Relaxation rate of a facilitated spin chain with a softened constraint

In equilibrium the sites of an infinite chain independently hold 0 or 1, with probabilities 1/2 and 1/2. Site i is redrawn at rate 1 if at least one of the sets {i − 1, i + 1, i + 3} and {i − 1, i + 2, i + 3} holds only 1's, and at rate 1/20 otherwise. Bound the generator's gap Δ.

All bounds are rounded outwards (lower ones down, upper ones up). The percentage width comes from the printed bounds.

Minus the generator is H = Σhᵢ, where hᵢ = g(1 − average over site i), and the rate g depends on the context, which is written with a dot for that site. Comparison with independent sites gives Δ ≥ 1/20.

On 2 free sites (in parentheses) between fixed ones, the nonzero blocks of H are
0(00,01,10,11)000 (and 7 more with this spectrum): [[2,−1,−1,0], [−1,2,0,−1], [−1,0,2,−1], [0,−1,−1,2]]/40, eigenvalues 0, 1/20 (×2), 1/10
0(00,01,10,11)011 (and 4 more with this spectrum): [[2,−1,−1,0], [−1,2,0,−1], [−1,0,21,−20], [0,−1,−20,21]]/40, characteristic polynomial x(20x − 1)(800x² − 880x + 61), eigenvalues 0, 1/20, (22 − √362)/40, (22 + √362)/40
1(00,01,10,11)011: [[2,−1,−1,0], [−1,21,0,−20], [−1,0,21,−20], [0,−20,−20,40]]/40, characteristic polynomial x(40x − 21)(40x² − 63x + 4), eigenvalues 0, (63 − √3329)/80, 21/40, (63 + √3329)/80
1(00,01,10,11)110: [[21,−1,−20,0], [−1,21,0,−20], [−20,0,21,−1], [0,−20,−1,21]]/40, eigenvalues 0, 1/20, 1, 21/20
1(00,01,10,11)111: [[21,−1,−20,0], [−1,21,0,−20], [−20,0,40,−20], [0,−20,−20,40]]/40, characteristic polynomial x(x − 1)(40x² − 82x + 23), eigenvalues 0, (41 − √761)/40, 1, (41 + √761)/40

On 3 free sites, the slowest blocks of H are
0(000,001,010,011,100,101,110,111)000 (and 4 more with this spectrum): [[3,−1,−1,0,−1,0,0,0], [−1,3,0,−1,0,−1,0,0], [−1,0,3,−1,0,0,−1,0], [0,−1,−1,3,0,0,0,−1], [−1,0,0,0,3,−1,−1,0], [0,−1,0,0,−1,3,0,−1], [0,0,−1,0,−1,0,3,−1], [0,0,0,−1,0,−1,−1,3]]/40, eigenvalues 0, 1/20 (×3), 1/10 (×3), 3/20
0(000,001,010,011,100,101,110,111)010 (and 1 more with this spectrum): [[3,−1,−1,0,−1,0,0,0], [−1,3,0,−1,0,−1,0,0], [−1,0,3,−1,0,0,−1,0], [0,−1,−1,3,0,0,0,−1], [−1,0,0,0,3,−1,−1,0], [0,−1,0,0,−1,22,0,−20], [0,0,−1,0,−1,0,3,−1], [0,0,0,−1,0,−20,−1,22]]/40, characteristic polynomial x(20x − 1)²(10x − 1)²(3200x³ − 4000x² + 696x − 29), eigenvalues 0, 1/20 (×2), 0.0640, 1/10 (×2), 0.135, …

Upper bounds. A test function Σₓe^(ikx)uₓ gives Δ ≤ f/S, its Dirichlet form over its variance, per site. Below, [w] is 1 where the string w occurs and 0 elsewhere. For u = [000] at k = 0, f sums probability × rate × |change|² over one direction of each move that contributes: 00(1→0)00 1/32 × 1/40 × 9; 00(1→0)01 1/32 × 1/40 × 4; 00(1→0)1 1/16 × 1/40 × 1; 10(1→0)00 1/32 × 1/40 × 4; 10(1→0)01 1/32 × 1/40 × 1; 1(1→0)00 1/16 × 1/40 × 1. S is the Fourier sum of the covariances at all distances. The best few distinct bounds from each length of string, with k the best multiple of π/2 or π/3 for each u:
u | mean | covariance at distance 0, 1, … | k | S | f | Δ ≤
[0] | 1/2 | 1/4 | 0 | 1/4 | 73/1280 | 73/320
[00] | 1/4 | 3/16, 1/16 | 0 | 5/16 | 43/1280 | 43/400
[01] | 1/4 | 3/16, −1/16 | π | 5/16 | 31/640 | 31/200
[000] | 1/8 | 7/64, 3/64, 1/64 | 0 | 15/64 | 11/640 | 11/150
[001] | 1/8 | 7/64, −1/64, −1/64 | π/2 | 9/64 | 33/1280 | 11/60
[0000] | 1/16 | 15/256, 7/256, 3/256, 1/256 | 0 | 37/256 | 33/2560 | 33/370
[00000] | 1/32 | 31/1024, 15/1024, 7/1024, 3/1024, … | 0 | 83/1024 | 89/10240 | 89/830
[000001] | 1/64 | 63/4096, −1/4096, −1/4096, −1/4096, … | 0 | 53/4096 | 13/8192 | 13/106
Optimizing u on 2, 3, 7, 9 sites (2, 4, 64, 256 parameters, 0.4 s) gives Δ ≤ 0.1075, 0.0710, 0.0655, 0.0651 at k = 0.

Lower bounds. Let εₘ be the least nonzero level of m consecutive terms with the worst fixed boundary. Terms more than 3 apart commute, so their products are ≥ 0, and ‖h‖ ≤ 1. Squaring the block and adding its translates, as Knabe did, then gives Δ ≥ (mεₘ − 3²)/(m − 3), which no length below makes positive. More flexibly, a semidefinite program makes Σᵢⱼhᵢhⱼ/(m − |i − j|) − γΣhᵢ/m + Y⊗1 − 1⊗Y ≥ 0 on the block, where Y acts on the excited states of m − 1 terms, within each class of strings that they connect. Over all translates Y cancels and only distant products are missing, so H² ≥ γH and Δ ≥ γ.
m | largest matrix | εₘ ≥ | that boundary | unknowns in Y | γ | seconds
4 | 16 | 1/20 | 0…000 | 448 | fails (≈ −0.14) | 0.09
5 | 32 | 1/20 | 0…000 | 1920 | fails (≈ −0.018) | 2
6 | 64 | 1/20 | 0…000 | 7936 | 0.0152 | 62
7 | 128 | 0.049999 | 0…000 | – | not run | 0.1
8 | 256 | 0.049999 | 0…000 | – | not run | 0.5

What mattered at m = 6. Each version of that inequality is limited by a worst block state (uncertified), whose products at distance 0, 1, … add up to about the best γ, in units of its energy. With Y = 0 it has 50, 6, 12, 28, 1, 3% of its energy on successive terms, whereas Y forces equal shares.
version | % of its energy in the leading contexts | products by distance | γ
Y = 0 | 1·011: 31, 1·111: 19, 1·101: 15, 1·010: 8, the rest: 27 | 0.670, −0.094, 0.010, −0.736, 0.019, 0.009 | none
no products beyond distance 3 | 1·111: 21, 1·011: 18, 1·100: 10, 1·101: 8, the rest: 43 | 0.500, −0.151, 0.036, −0.461 | none
full | 1·011: 20, 1·111: 14, 1·000: 10, 1·100: 9, the rest: 47 | 0.4261, −0.0691, 0.0134, −0.3945, 0.0310, 0.0085 | 0.0152

So 1/20 ≤ Δ ≤ 0.0651, a width of 23% of the upper bound.